An infinite trigonal-prismatic (1H) layer of MgI₂, with a cell of 7.7 bohr and model ions

The sheet has two axes of 7.7 bohr at 120°, and each cell holds Mg at (0, 0, 0) and I at (1/3, 2/3, 3.3), (1/3, 2/3, −3.3), given as two fractions of those axes and a height z in bohr. The atoms are clamped model ions, with Z = 2, r_c = 1.3 for Mg, and Z = 7, r_c = 1 for I. They repel as point charges, and attract an electron by −Z[erf(2r/r_c + 2) + erf(2r/r_c − 2)]/2r. Electrons, N = 16 per cell, move in all of three-dimensional space with kinetic energy p²/2 and repulsion 1/r (atomic units). Bound the ground-state energy per cell, e, in the limit of large periodic supercells.

Bounds are rounded outwards (lower ones down, upper ones up). Gaps and percentages come from the printed numbers.

From below. Replace the repulsion by erf(r/s)/r with s = 1.7, which is smaller and has a positive Fourier transform. Its energy then lies above its tangent at any reference charge (Onsager). Neutralize each ion by Gaussian clouds ∝ exp(−r²/w²), with the charges Mg 2 (w = 3.2); I 7 (w = 1.9). The electrons become independent, and a cloud of charge q adds q erf(r/√(w² + s²))/r to its ion's potential, which makes it short-ranged:

r | 0.5 | 1 | 2 | 3 | 5
Mg | 0.46 | 0.093 | −0.37 | −0.16 | −0.020
I | 2.0 | −0.55 | −0.93 | −0.22 | −0.0078

The constants per cell are −N/(s√π) = −5.310 for the electrons' self-energy, −17.856 for the clouds', and 0.940 from the leftover repulsions Σqq′ erfc(d/√(w² + w′² + s²))/d between sites at distance d. They come from these pairs, at unrounded d:

pair | d | number per cell | energy
Mg–I | 5.537 | 6 | 0.844
I–I | 6.600 | 1 | 0.025
Mg–Mg | 7.700 | 3 | 0.038
I–I | 7.700 | 6 | 0.023
Mg–I | 9.484 | 6 | 0.009
others | – | – | 0.0006

Neumann walls can only lower the levels, so cut space at a centred slab of thickness 17. Outside it the potential exceeds −0.0056, so nothing there lies below the Fermi level, −0.206. Each screened ion's potential is negative from the walls on, so adding its mirror images lowers the potential inside and makes it periodic. Those bands are certified with 1670 cosine and plane waves, where a Schur complement for the others costs 0.013, and on 100 k-points, where concavity in k costs 0.024. With both allowances they sum to at least −5.441, and the occupied ones, with all but the farthest waves' part of that complement, are:

band | parity | near k = 0 | sampled range | electrons | energy
1 | even in z | −0.614 | −0.614 to −0.594 | 2 | −1.202
2 | odd in z | −0.589 | −0.589 to −0.572 | 2 | −1.155
3 | even in z | −0.308 | −0.317 to −0.298 | 2 | −0.609
4 | even in z | −0.223 | −0.287 to −0.223 | 2 | −0.553
5 | odd in z | −0.224 | −0.284 to −0.222 | 2 | −0.524
6 | even in z | −0.223 | −0.281 to −0.223 | 2 | −0.497
7 | odd in z | −0.206 | −0.254 to −0.206 | 2 | −0.455
8 | odd in z | −0.206 | −0.215 to −0.206 | 2 | −0.420
The energies total −5.415. Concavity, the farthest waves and rounding take off another 0.026.

From above. Take Bloch orbitals that vanish on the walls (1579 waves, periodic parts frozen around each of 25 k-points). Confining the electric field to the slab can only raise its energy (Thomson), which bounds the electrostatics by an Ewald sum over mirror images, whose cores only repel. The freezing damps exchange at separation r by no more than a factor 1 − (r/18)², and what lies beyond is negative and dropped.

trial state | kinetic | ions and Hartree ≤ | exchange ≤ | e ≤ | time
unpolarized | 6.895 | −25.836 | −4.480 | −23.42 | 27 s

The lower bound depends on the clouds as follows, each with its own s. The sums list the three constants in the order above, and gaps are relative to the trial state's exchange energy.

clouds | s | constants + bands | e ≥ | gap to −23.42, over 4.480 | time
points (w = 0) | 2.6 | −3.472 − 22.134 + 0.043 − 5.143 | −30.71 | 163% | 7 s
Mg 2 (w = 3.2); I 7 (w = 1.9) | 1.7 | −5.310 − 17.856 + 0.940 − 5.441 | −27.67 | 95% | 5 s
Mg 1.1 (w = 3.1) + 0.9 (w = 3.2); I 7 (w = 1.9) | 1.7 | −5.310 − 17.863 + 0.898 − 5.391 | −27.67 | 95% | 6 s

At fixed clouds, s trades two losses, measured here in the best trial state: the dropped repulsion erfc(r/s)/r, mirror images included, and the energy of the density's fluctuations about its mean.

s | dropped repulsion | fluctuations | constants + bands | e ≥
0.77 | 0.419 | 7.61 | −11.723 − 20.272 + 0.639 − 1.102 | −32.46
1.2 | 1.02 | 3.79 | −7.523 − 19.271 + 0.743 − 2.411 | −28.47
1.7 | 2.01 | 2.04 | −5.310 − 17.856 + 0.940 − 5.441 | −27.67
2.1 | 3.00 | 1.35 | −4.299 − 16.665 + 1.177 − 8.382 | −28.17
2.5 | 4.13 | 0.950 | −3.611 − 15.501 + 1.505 − 11.541 | −29.15

The walls can also be moved in. The spreads are the electrons' uncertified rms z.

slab | potential outside ≥ | e ≥ (Neumann) | spread | e ≤ (Dirichlet) | spread
13 | −0.18 | −27.89 | 3.51 | −23.15 | 3.33
15 | −0.035 | −27.70 | 3.43 | −23.38 | 3.40
17 | −0.0056 | −27.67 | 3.40 | −23.42 | 3.43

So −27.67 ≤ e ≤ −23.42, a gap of 0.266 per electron. Per cell it is 95% of the trial exchange energy and 18% of the upper bound's size. Narrowing the slab to 13 costs 0.22 below and 0.27 above. At s = 1.7 the two losses make up 47.3% and 48.0% of the gap, and the band sum's allowances 0.9%, which leaves 3.8% for the rest.